Bounds on the width of the lowest band of a planar rotor in the potential −cos φ

A planar rotor has H = (n − g)² + V in units of its rotational constant, with V = −cos φ and n = −i d/dφ on functions of period 2π. A flux of g quanta threads its ring. Bound the width of the lowest band, Δ, which is the ground energy at g = ½ minus that at g = 0.

Bounds, including derived ones, are rounded outwards (lower ones down, upper ones up). Percentages and the relative width of Δ's interval come from the printed numbers.

Gauging g away makes ψ periodic at g = 0 and antiperiodic at g = ½. Let E₀ be the lowest periodic level, and E₊ and E₋ the lowest even and odd antiperiodic ones, so that Δ = min(E₊, E₋) − E₀. In z = cos φ, V = −z. Each of these states has the sign of a known function G, so μₜ = ∫zᵗ Gψ dφ are moments of a positive measure (Handy and Bessis). Write (H − E)Gh = GR, with primes for d/dz. Then ∫GRψ = 0 for h = zᵗ is their recursion, and their Hankel minors are nonnegative.
For E₀, with G = 1 and μ₀ = 1:
  R = (z² − 1)h″ + zh′ + (−z − E)h
  −μₜ₊₁ + [t² − E]μₜ − t(t − 1)μₜ₋₂ = 0
  μ₁ = −E
  μ₂ = −E + E²
  μ₃ = −2 − 4E + 5E² − E³
  μ₂ − μ₁² = −E ≥ 0
For E₊, with G = cos(φ/2) and μ₀ = 1:
  R = (z² − 1)h″ + (2z − 1)h′ + (−z + 0.25 − E)h
  −μₜ₊₁ + [0.25(2t + 1)² − E]μₜ − tμₜ₋₁ − t(t − 1)μₜ₋₂ = 0
  μ₁ = 0.25 − E
  μ₂ = (−7 − 40E + 16E²)/16
  μ₃ = (−335 − 844E + 560E² − 64E³)/64
  μ₂ − μ₁² = −0.5 − 2E ≥ 0
For E₋, with G = sin(φ/2) and μ₀ = 1:
  R = (z² − 1)h″ + (2z + 1)h′ + (−z + 0.25 − E)h
  −μₜ₊₁ + [0.25(2t + 1)² − E]μₜ + tμₜ₋₁ − t(t − 1)μₜ₋₂ = 0
  μ₁ = 0.25 − E
  μ₂ = (25 − 40E + 16E²)/16
  μ₃ = (529 − 1228E + 560E² − 64E³)/64
  μ₂ − μ₁² = 1.5 − 2E ≥ 0

An h with R > 0 contradicts this, and so excludes E. For G = 1 and E = −0.381,
  h = z³ + 9z² + 38.4z + 47.5
  h′ = 3z² + 18z + 38.4
  h″ = 6z + 18
  R = −z⁴ + 0.381z³ + 1.029z² − 0.4696z + 0.0975
R is positive for −1 < z < 1. As h > 0 too, the local energy E + R/h exceeds E, and E₀ > −0.381 (Barta).
For G = 1 and E = −0.376,
  h = −z³ − 9z² − 38.5z − 47.1
  h′ = −3z² − 18z − 38.5
  h″ = −6z − 18
  R = z⁴ − 0.376z³ − 0.884z² + 0.124z + 0.2904
R is positive for −1 < z < 1, with minimum 0.041 at z ≈ 0.791. Here h < 0, so the local energy E + R/h is below E, and E₀ < −0.376.
For G = cos(φ/2) and E = −0.3482,
  h = z³ + 12z² + 75z + 165.8
  h′ = 3z² + 24z + 75
  h″ = 6z + 24
  R = −z⁴ + 0.5982z³ + 1.1784z² − 0.935z + 0.18156
R is positive for −1 < z < 1, with minimum 0.0084 at z ≈ 0.380. Also h > 0, so E₊ > −0.3482.
For G = cos(φ/2) and E = −0.3473,
  h = −z³ − 11z² − 70z − 153.96
  h′ = −3z² − 22z − 70
  h″ = −6z − 22
  R = z⁴ − 1.5973z³ + 0.4297z² + 0.149z + 0.039692
R is positive for −1 < z < 1, with minimum 0.013 at z ≈ 0.921. Here h < 0, so the local energy E + R/h is below E, and E₊ < −0.3473.
Together these prove 0.0278 < E₊ − E₀ < 0.0337. The table has the best bounds found as more moments are used, each with an exactly checked h. Diagonalization guides the search for E.

moments up to | E₀ | E₊ | E₋ | Δ | seconds
z⁴ | [−0.3801, −0.3769] | [−0.34803, −0.34743] | [0.5938, 0.5955] | [0.02887, 0.03267] | 0.06
z⁶ | [−0.3784902, −0.3784882] | [−0.34766925, −0.34766903] | [0.59479958, 0.59480026] | [0.03081895, 0.03082117] | 0.08

The last interval for Δ has a width of 7.2×10⁻⁵ times its midpoint. At g = ½ the ground state is even about φ = 0 in this gauge, and the first excitation energy lies in [0.94246861, 0.94246951].

The same method gives Δ as the moment of inertia is scaled, with V and the unit of energy kept. The semiclassical estimate is 2ω exp(−S)/√(eπ), where ω is a well's harmonic quantum and S the action under the barrier at ω/2 above the minimum.

factor | Δ | ω | S | estimate | against the nearer bound
0.5 | [0.1724448, 0.1724449] | 2.000 | 1.694 | 0.252 | 46% above
1 | [0.03081895, 0.03082117] | 1.414 | 3.193 | 0.0397 | 29% above
2 | [0.002666983, 0.002666996] | 1.000 | 5.375 | 0.00317 | 19% above
3 | [0.000409939, 0.000410030] | 0.8165 | 7.078 | 4.71×10⁻⁴ | 15% above